Lowest energy at 4 flux quanta per cell in a square lattice with plane group p4gm

A spinless charge in the infinite plane has H = (−i∇ − A)² + V, with

V = −0.5 C₁ − C₂ − C₃
C₁ = cos 2x + cos 2y
C₂ = sin 2x sin y − sin x sin 2y
C₃ = cos 2x cos 2y

Lengths are in units of a/2π and energies of (2πħ/a)²/2m, for a square of side a. Reciprocal vectors G = (h, j) have integer entries, and |G|² = h² + j². The field B = curl A is uniform, and B times the cell's area is 2π × 4. Bound the bottom E₀ of the spectrum.

Bounds are rounded outwards (lower ones down, upper ones up) unless marked ≈, and the factors exp(−X/2) and √(1 − exp(−X)) below are rounded up. Percentages come from the printed numbers.

The cell's area is 4π², so B ≈ 0.6366198, and without V the Landau levels are (2n + 1)B. Term by term V ≥ −(0.5×2 + 1×2 + 1×1) = −4, and subdividing the cell proves V ≥ v = −2.01. Hence E₀ ≥ B + v ≥ −1.374. By the diamagnetic inequality, E₀ is also at least its value with no field, which plane waves put above −0.190. To mix the two, let K = (−i∇ − A)² ≥ B and write H = 0.5K + (0.5K + V). The bracket is at least the bottom of −0.5∇² + V, which plane waves put above −0.368. So E₀ ≥ 0.5B − 0.368 ≥ −0.050, better than either.

Let P project on the lowest Landau level. It turns a wave exp(iG·r) into exp(−X/2) times a unitary, with X = |G|²/2B. These are the waves of V and V²:

wave | G² | sum of coefficients' sizes ≤ | X | exp(−X/2) ≤
C₁ | 4 | 2 | 3.142 | 0.208
C₂ | 5 | 2 | 3.93 | 0.141
C₃ | 8 | 1 | 6.28 | 0.044
C₄ = cos x cos y | 2 | 1 | 1.571 | 0.456
C₅ = cos 3x cos y + cos x cos 3y | 10 | 2 | 7.85 | 0.020
C₆ = sin 3x sin 2y − sin 2x sin 3y | 13 | 2 | 10.2 | 0.007
C₇ = cos 4x + cos 4y | 16 | 2 | 12.6 | 0.002
C₉ = cos 3x cos 3y | 18 | 1 | 14.1 | 0.001
C₁₀ = cos 4x cos 2y + cos 2x cos 4y | 20 | 2 | 15.7 | 0.001
C₁₁ = sin 4x sin 3y − sin 3x sin 4y | 25 | 2 | 19.6 | 0.001
C₁₂ = cos 4x cos 4y | 32 | 1 | 25.1 | 0.001

So ‖PVP‖ ≤ 1×0.208 + 2×0.141 + 1×0.044 = 0.534. Each wave leaks out of the level with amplitude √(1 − exp(−X)), so the squared coupling to higher levels is at most (1×0.979 + 2×0.991 + 1×1)² ≤ 15.69. It's also at most ‖PV²P‖, and
V² = 1 + 0.25 C₁ − 0.5 C₂ + 0.5 C₃ − 0.5 C₄ + 0.5 C₅ − 0.5 C₆ + 0.125 C₇ − 0.5 C₉ + 0.75 C₁₀ + 0.5 C₁₁ + 0.25 C₁₂
makes that at most 1 + 0.5×0.208 + 1×0.141 + 0.5×0.044 + 0.5×0.456 + 1×0.02 + 1×0.007 + 0.25×0.002 + 0.5×0.001 + 1.5×0.001 + 1×0.001 + 0.25×0.001 ≤ 1.53. The two blocks of H are at least B − 0.534 ≥ 0.1026 and 3B + v ≥ −0.1002. The 2×2 matrix with that diagonal and squared coupling 1.53 gives E₀ ≥ −1.240, which is no improvement. From above, the level's Gaussian state damps each wave by exp(−X). Centred at (0, 0)π, where C₁ ≈ 2.00, C₂ ≈ 0 and C₃ ≈ 1.00, it gives E₀ ≤ 0.592.

The unitaries for (1, 0) and (0, 1) commute up to exp(±2πi × 1/4), so they reduce to 4×4 clock and shift matrices, times phases exp(iθ₁) and exp(iθ₂). Now let P keep N levels. At each θ, Ritz's method gives an upper bound. Any E < (2N + 1)B + v is a lower one if no eigenvalue falls below it on subtracting [PV²P − (PVP)²]/[(2N + 1)B + v − E] (Schur). The best state's energy is stationary in θ, so a grid of half-spacing δ misses it by at most ½Σ|V(G)|(|h| + |j|)²δ² ≈ 19.0δ², an allowance that the lower bounds include.

N | (2N + 1)B + v | E₀ ≥ | E₀ ≤ | width/(B − E₀) | allowance for θ | time
1 | −0.10 | −0.937 | 0.326 | 284% | 0.036 | 0.2 s
2 | 1.17 | −0.288 | 0.313 | 135% | 0.0040 | 1.2 s
4 | 3.72 | 0.084 | 0.313 | 51% | 0.0040 | 1.1 s
8 | 8.81 | 0.185 | 0.205 | 4.5% | 0.00045 | 2.6 s
20 | 24.09 | 0.19107 | 0.19127 | 0.045% | 5.0×10⁻⁵ | 12 s

So 0.19107 ≤ E₀ ≤ 0.19127, and the lattice lowers the energy by between 0.44534 and 0.44555. The table's percentages take B − E₀ as 0.44534. At other fields:

flux quanta | B | E₀ | B − E₀
0 | 0 | [−0.190, −0.189] | [0.189, 0.190]
2 | 0.3183 | [0.042, 0.061] | [0.257, 0.277]
4 | 0.6366198 | [0.19107, 0.19127] | [0.44534, 0.44555]
8 | 1.2732 | [0.627, 0.630] | [0.643, 0.647]